Three-index conditions on a few orbitals: the H₁₀²⁺ prism at 1.00 Å, (8e, 10o)

The 10 protons form a pentagonal prism, whose edges all have the length 1.00 Å. H is the Coulomb Hamiltonian of 8 electrons in the 10 natural orbitals of a ¹A₁ CASSCF/cc-pVDZ solution. This finite model is defined by its integrals in double precision, and its lower bounds say nothing about the continuum.

Orbitals (C2v labels; main atomic weights):
1 (a₁): σ
2 (a₁): σ; H1/H2/H6/H7 1s 51%, H4/H9 1s 39%
3 (b₂): σ; H3/H5/H8/H10 1s 70%, H1/H2/H6/H7 1s 27%
4 (b₁): σ
5 (a₂): mixed; H3/H5/H8/H10 1s 70%, H1/H2/H6/H7 1s 27%
6 (b₁): mixed; H1/H2/H6/H7 1s 51%, H4/H9 1s 39%
7 (a₁): σ*; H3/H5/H8/H10 1s 49%, H4/H9 1s 38%
8 (b₂): σ*; H1/H2/H6/H7 1s 68%, H3/H5/H8/H10 1s 26%
9 (a₂): σ*; H1/H2/H6/H7 1s 70%, H3/H5/H8/H10 1s 27%
10 (b₁): σ*; H3/H5/H8/H10 1s 51%, H4/H9 1s 39%

The determinant Φ with occupations |2222000000⟩ lies at −4.2587 hartree. E is H's lowest singlet eigenvalue, in millihartree (mEh) from there, and −E will be called the correlation energy. On which orbitals must T1 and T2′ be imposed to mend the DQG lower bound?

Energy bounds are rounded outwards (lower ones down, upper ones up). The gaps and percentages that follow come from the printed numbers.

⟨H⟩ is linear in the one- and two-electron density matrices (the moments), so its minimum under conditions that every state obeys is a lower bound, here certified in interval arithmetic. The minimizing moments are called the optimum. With annihilators a, occupations n = a†a and their total N, ⟨B†B⟩ ≥ 0 for any linear combination B of monomials aa (D), a†a† (Q) or a†a (G). For aaa (T1) or a†aa (T2), the three-electron terms cancel in ⟨B†B + BB†⟩ ≥ 0. T2′ is ⟨B†B + CC†⟩ ≥ 0, where C is of type a†aa and B adds single annihilators to it. The moments are spin-invariant, and obey the sum rules ⟨X(N − 8)⟩ = ⟨XS_z⟩ = 0 for X = 1 or a†a.

Full CI (3,540 ¹A₁ functions) gives a state Ψ with the leading weights |2222000000⟩ 0.910, |2211101000⟩ 0.0078, |2121011000⟩ 0.0078, |2121100100⟩ 0.0078, |2211010100⟩ 0.0078, |2112110000⟩ 0.0063 and occupations 1.987, 1.946, 1.946, 1.934, 0.050, 0.050, 0.037, 0.037, 0.007, 0.007. Ψ proves E ≤ −139.488 and is numerically exact, so a lower bound's gap to that is its own slack. DQG gives E ≥ −191.4 in 0.5 s, a gap of 51.912 mEh, or 37% of the correlation energy.

Restricted to k orbitals, T1 and T2′ are matrices with one row for each operator, or k(2k² − k + 1) spin-adapted rows. The DQG optimum, with (uncertified) occupations 1.975, 1.930, 1.930, 1.909, 0.063, 0.063, 0.054, 0.054, 0.011, 0.011, violates them by over 10⁻⁵ on 9 of the 45 pairs, 65 of the 120 triples and 179 of the 210 quadruples of orbitals. An eigenvalue is the least value of a condition's mean square over B with coefficients of norm 1. Each line below adds the conditions on one of the most violated sets to DQG, or on all sets of a size at once, as separate matrices.
orbitals | rows | lowest eigenvalue | E ≥ | DQG gap closed
{2,5} | 14 | −0.0094 | −191.0 | 0.8%
{3,6} | 14 | −0.0094 | −191.0 | 0.8%
{2,3,5} | 48 | −0.012 | −190.4 | 1.9%
{2,3,6} | 48 | −0.012 | −190.4 | 1.9%
{2,5,7} | 48 | −0.010 | −191.0 | 0.8%
{2,3,5,6} | 116 | −0.032 | −185.2 | 12%
{3,4,6,8} | 116 | −0.017 | −189.5 | 3.7%
{2,4,5,8} | 116 | −0.017 | −189.6 | 3.5%
{2,3,4,5} | 116 | −0.013 | −189.9 | 2.9%
all pairs | 630 | – | −190.5 | 1.7%
all triples | 5760 | – | −187.8 | 6.9%

Now grow the best of those quadruples, 2, 3 [σ] and 5, 6 [mixed], by adding each time the orbital that exposes the lowest eigenvalue. The DQG optimum violates T1 on the set. Take B₁ = a₆↓a₆↑a₅↑, B₂ = a₆↑a₃↑a₂↓, B₃ = a₆↑a₃↓a₂↑ and B₄ = a₅↑a₃↓a₃↑ (braces are anticommutators).
rounded mean of | Ψ | DQG
{B₁†, B₁} = n₅↑n₆↑n₆↓ + (1−n₅↑)(1−n₆↑)(1−n₆↓) = 1 − n₅↑ − n₆↑ − n₆↓ + n₅↑n₆↑ + n₅↑n₆↓ + n₆↑n₆↓ | 0.9418 | 0.9603
{B₂†, B₂} = n₂↓n₃↑n₆↑ + (1−n₂↓)(1−n₃↑)(1−n₆↑) | 0.0161 | 0.0175
{B₃†, B₃} = n₂↑n₃↓n₆↑ + (1−n₂↑)(1−n₃↓)(1−n₆↑) | 0.0125 | 0.0109
{B₄†, B₄} = n₃↑n₃↓n₅↑ + (1−n₃↑)(1−n₃↓)(1−n₅↑) | 0.0161 | 0.0093
{B₁†, B₂} = −[n₆↑ + (1−n₆↑)]a†₅↑a†₆↓a₃↑a₂↓ = −a†₅↑a†₆↓a₃↑a₂↓ | 0.0442 | 0.0717
{B₁†, B₃} = −[n₆↑ + (1−n₆↑)]a†₅↑a†₆↓a₃↓a₂↑ = −a†₅↑a†₆↓a₃↓a₂↑ | −0.0153 | −0.0467
{B₁†, B₄} = [n₅↑ + (1−n₅↑)]a†₆↑a†₆↓a₃↓a₃↑ = a†₆↑a†₆↓a₃↓a₃↑ | −0.0116 | 0.0184
{B₂†, B₃} = [n₆↑ + (1−n₆↑)]a†₂↓a†₃↑a₃↓a₂↑ = a†₂↓a†₃↑a₃↓a₂↑ | −0.0010 | 0.0029
{B₂†, B₄} = −[n₃↑ + (1−n₃↑)]a†₂↓a†₆↑a₅↑a₃↓ = −a†₂↓a†₆↑a₅↑a₃↓ | −0.0040 | −0.0068
{B₃†, B₄} = [n₃↓ + (1−n₃↓)]a†₂↑a†₆↑a₅↑a₃↑ = a†₂↑a†₆↑a₅↑a₃↑ | 0.0019 | 0.0044
For B = B₁ − 5B₂ + 5B₃ − 5B₄, the last column gives ⟨B†B + BB†⟩ = 0.9603 + 25×0.0175 + 25×0.0109 + 25×0.0093 − 10×0.0717 − 10×0.0467 − 10×0.0184 − 50×0.0029 − 50×0.0068 − 50×0.0044 = −0.1702, against 1.3353 in Ψ.
The DQG optimum violates T2′ on the set. Take B₁ = a†₃↓a₆↓a₂↑ and B₂ = a†₃↑a₆↑a₂↑.
rounded mean of | Ψ | DQG
{B₁†, B₁} = n₂↑(1−n₃↓)n₆↓ + (1−n₂↑)n₃↓(1−n₆↓) = n₃↓ − n₂↑n₃↓ + n₂↑n₆↓ − n₃↓n₆↓ | 0.017 | 0.003
{B₂†, B₂} = n₂↑(1−n₃↑)n₆↑ + (1−n₂↑)n₃↑(1−n₆↑) | 0.017 | 0.000
{B₁†, B₂} = −[n₂↑ + (1−n₂↑)]a†₃↑a†₆↓a₆↑a₃↓ = −a†₃↑a†₆↓a₆↑a₃↓ | −0.002 | −0.006
In the last column B₂ has a mean square of about zero, which by Cauchy–Schwarz leaves no room for such a cross term. For B = B₁ + B₂, ⟨B†B + BB†⟩ = 0.003 + 0.000 − 2×0.006 = −0.009, against 0.030 in Ψ. With 116 rows on {2,3,5,6} (0.4 s), E ≥ −185.2: 12% of the DQG gap is closed.

Adding orbital 1, 4, 7, 8, 9 or 10 would expose an eigenvalue of −0.0062, −0.016, −0.0047, −0.0047, −0.0034 or −0.0034, so 4 [σ] is next. The previous optimum violates T1 on the enlarged set. For B = a₆↑a₅↑a₄↑, {B†, B} = n₄↑n₅↑n₆↑ + (1−n₄↑)(1−n₅↑)(1−n₆↑) = 1 − n₄↑ − n₅↑ − n₆↑ + n₄↑n₅↑ + n₄↑n₆↑ + n₅↑n₆↑ has the mean 0.007 in Ψ, but −0.005 in that optimum.
The previous optimum violates T2′ on the enlarged set. Take B₁ = a†₅↓a₄↑a₂↑, B₂ = a†₄↓a₅↑a₂↑, B₃ = a†₂↓a₅↑a₄↑ and B₄ = a†₃↓a₆↑a₄↑, with {B₂†, B₄} = 0.
rounded mean of | Ψ | optimum
{B₁†, B₁} = n₂↑n₄↑(1−n₅↓) + (1−n₂↑)(1−n₄↑)n₅↓ = n₅↓ + n₂↑n₄↑ − n₂↑n₅↓ − n₄↑n₅↓ | 0.9316 | 0.9410
{B₂†, B₂} = n₂↑(1−n₄↓)n₅↑ + (1−n₂↑)n₄↓(1−n₅↑) | 0.0232 | 0.0288
{B₃†, B₃} = (1−n₂↓)n₄↑n₅↑ + n₂↓(1−n₄↑)(1−n₅↑) | 0.0177 | 0.0058
{B₄†, B₄} = (1−n₃↓)n₄↑n₆↑ + n₃↓(1−n₄↑)(1−n₆↑) | 0.0177 | 0.0058
{B₁†, B₂} = −[n₂↑ + (1−n₂↑)]a†₄↑a†₄↓a₅↓a₅↑ = −a†₄↑a†₄↓a₅↓a₅↑ | 0.0748 | 0.0927
{B₁†, B₃} = [n₄↑ + (1−n₄↑)]a†₂↑a†₂↓a₅↓a₅↑ = a†₂↑a†₂↓a₅↓a₅↑ | −0.0116 | 0.0171
{B₁†, B₄} = −[n₄↑ + (1−n₄↑)]a†₂↑a†₃↓a₆↑a₅↓ = −a†₂↑a†₃↓a₆↑a₅↓ | 0.0442 | 0.0672
{B₂†, B₃} = −[n₅↑ + (1−n₅↑)]a†₂↑a†₂↓a₄↓a₄↑ = −a†₂↑a†₂↓a₄↓a₄↑ | −0.0088 | −0.0087
{B₃†, B₄} = −[n₄↑ + (1−n₄↑)]a†₃↓a†₅↑a₆↑a₂↓ = −a†₃↓a†₅↑a₆↑a₂↓ | −0.0040 | −0.0015
For B = B₁ − 3B₂ − 4B₃ − 5B₄, the last column gives ⟨B†B + BB†⟩ = 0.9410 + 9×0.0288 + 16×0.0058 + 25×0.0058 − 6×0.0927 − 8×0.0171 − 10×0.0672 − 24×0.0087 − 40×0.0015 = −0.1958, against 0.6969 in Ψ. With 230 rows on {2,3,4,5,6} (0.4 s), E ≥ −181.1: 20% of the DQG gap is closed.

Adding orbital 1, 7, 8, 9 or 10 would expose an eigenvalue of −0.0051, −0.015, −0.015, −0.0036 or −0.0036, so 8 [σ*] is next. The previous optimum violates T1 on the enlarged set. Take B₁ = a₈↓a₆↑a₅↑, B₂ = a₅↑a₄↑a₃↓ and B₃ = a₆↑a₄↑a₂↓.
rounded mean of | Ψ | optimum
{B₁†, B₁} = n₅↑n₆↑n₈↓ + (1−n₅↑)(1−n₆↑)(1−n₈↓) = 1 − n₅↑ − n₆↑ − n₈↓ + n₅↑n₆↑ + n₅↑n₈↓ + n₆↑n₈↓ | 0.9406 | 0.9428
{B₂†, B₂} = n₃↓n₄↑n₅↑ + (1−n₃↓)(1−n₄↑)(1−n₅↑) | 0.0097 | 0.0055
{B₃†, B₃} = n₂↓n₄↑n₆↑ + (1−n₂↓)(1−n₄↑)(1−n₆↑) | 0.0097 | 0.0055
{B₁†, B₂} = [n₅↑ + (1−n₅↑)]a†₆↑a†₈↓a₄↑a₃↓ = a†₆↑a†₈↓a₄↑a₃↓ | −0.0508 | −0.0644
{B₁†, B₃} = −[n₆↑ + (1−n₆↑)]a†₅↑a†₈↓a₄↑a₂↓ = −a†₅↑a†₈↓a₄↑a₂↓ | −0.0508 | −0.0644
{B₂†, B₃} = [n₄↑ + (1−n₄↑)]a†₃↓a†₅↑a₆↑a₂↓ = a†₃↓a†₅↑a₆↑a₂↓ | 0.0040 | 0.0018
For B = B₁ + 6B₂ + 6B₃, the last column gives ⟨B†B + BB†⟩ = 0.9428 + 36×0.0055 + 36×0.0055 − 12×0.0644 − 12×0.0644 + 72×0.0018 = −0.0772, against 0.7078 in Ψ.
The previous optimum violates T2′ on the enlarged set. Take B₁ = a†₈↓a₅↓a₂↑, B₂ = n₈↑a₄↑, B₃ = n₈↓a₄↑ and B₄ = a†₈↓a₈↑a₄↓, with {B₁†, B₂} = 0.
rounded mean of | Ψ | optimum
{B₁†, B₁} = n₂↑n₅↓(1−n₈↓) + (1−n₂↑)(1−n₅↓)n₈↓ = n₈↓ + n₂↑n₅↓ − n₂↑n₈↓ − n₅↓n₈↓ | 0.0215 | 0.0250
{B₂†, B₂} = n₄↑n₈↑ + (1−n₄↑)n₈↑ | 0.0184 | 0.0249
{B₃†, B₃} = n₄↑n₈↓ + (1−n₄↑)n₈↓ | 0.0184 | 0.0249
{B₄†, B₄} = n₄↓n₈↑(1−n₈↓) + (1−n₄↓)(1−n₈↑)n₈↓ | 0.0092 | 0.0051
{B₁†, B₃} = a†₂↑a†₅↓a₈↓a†₈↓a₈↓a₄↑ = a†₂↑a†₅↓a₈↓a₄↑ | −0.0024 | −0.0019
{B₁†, B₄} = [(1−n₈↓) + n₈↓]a†₂↑a†₅↓a₈↑a₄↓ = a†₂↑a†₅↓a₈↑a₄↓ | −0.0061 | −0.0079
{B₂†, B₃} = n₄↑n₈↑n₈↓ + (1−n₄↑)n₈↑n₈↓ = n₈↑n₈↓ | 0.0063 | 0.0142
{B₂†, B₄} = a†₈↓a₈↑a₄↓a†₄↑a†₈↑a₈↑ = −a†₄↑a†₈↓a₈↑a₄↓ | −0.0029 | −0.0056
{B₃†, B₄} = a†₄↑a†₈↓a₈↓a†₈↓a₈↑a₄↓ = a†₄↑a†₈↓a₈↑a₄↓ | 0.0029 | 0.0056
For B = B₁ + B₂ − B₃ + 3B₄, the last column gives ⟨B†B + BB†⟩ = 0.0250 + 0.0249 + 0.0249 + 9×0.0051 + 2×0.0019 − 6×0.0079 − 2×0.0142 − 6×0.0056 − 6×0.0056 = −0.0185, against 0.0619 in Ψ. With 402 rows on {2,3,4,5,6,8} (0.7 s), E ≥ −177.4: 27% of the DQG gap is closed.

Adding orbital 1, 7, 9 or 10 would expose an eigenvalue of −0.0068, −0.017, −0.0034 or −0.0031, so 7 [σ*] is next. With 644 rows on {2,3,4,5,6,7,8} (1.2 s), E ≥ −170.7: 40% of the DQG gap is closed.

Adding orbital 1, 9 or 10 would expose an eigenvalue of −0.010, −0.0044 or −0.0044, so 1 [σ] is next. With 968 rows on {1,2,3,4,5,6,7,8} (2.2 s), E ≥ −162.3: 56% of the DQG gap is closed.

Adding orbital 9 or 10 would expose an eigenvalue of −0.0069 or −0.0069, so 10 [σ*] is next. With 1,386 rows on {1,2,3,4,5,6,7,8,10} (4.6 s), E ≥ −154.02: 72% of the DQG gap is closed.

Orbital 9 [σ*] comes last. With 1,910 rows on {1,2,3,4,5,6,7,8,9,10} (12 s), E ≥ −141.172: 97% of the DQG gap is closed, and 1.684 mEh (1.2% of the correlation energy) is left.

So 8 of the 10 orbitals, with 51% of the rows, bring 58% of what all 10 gain.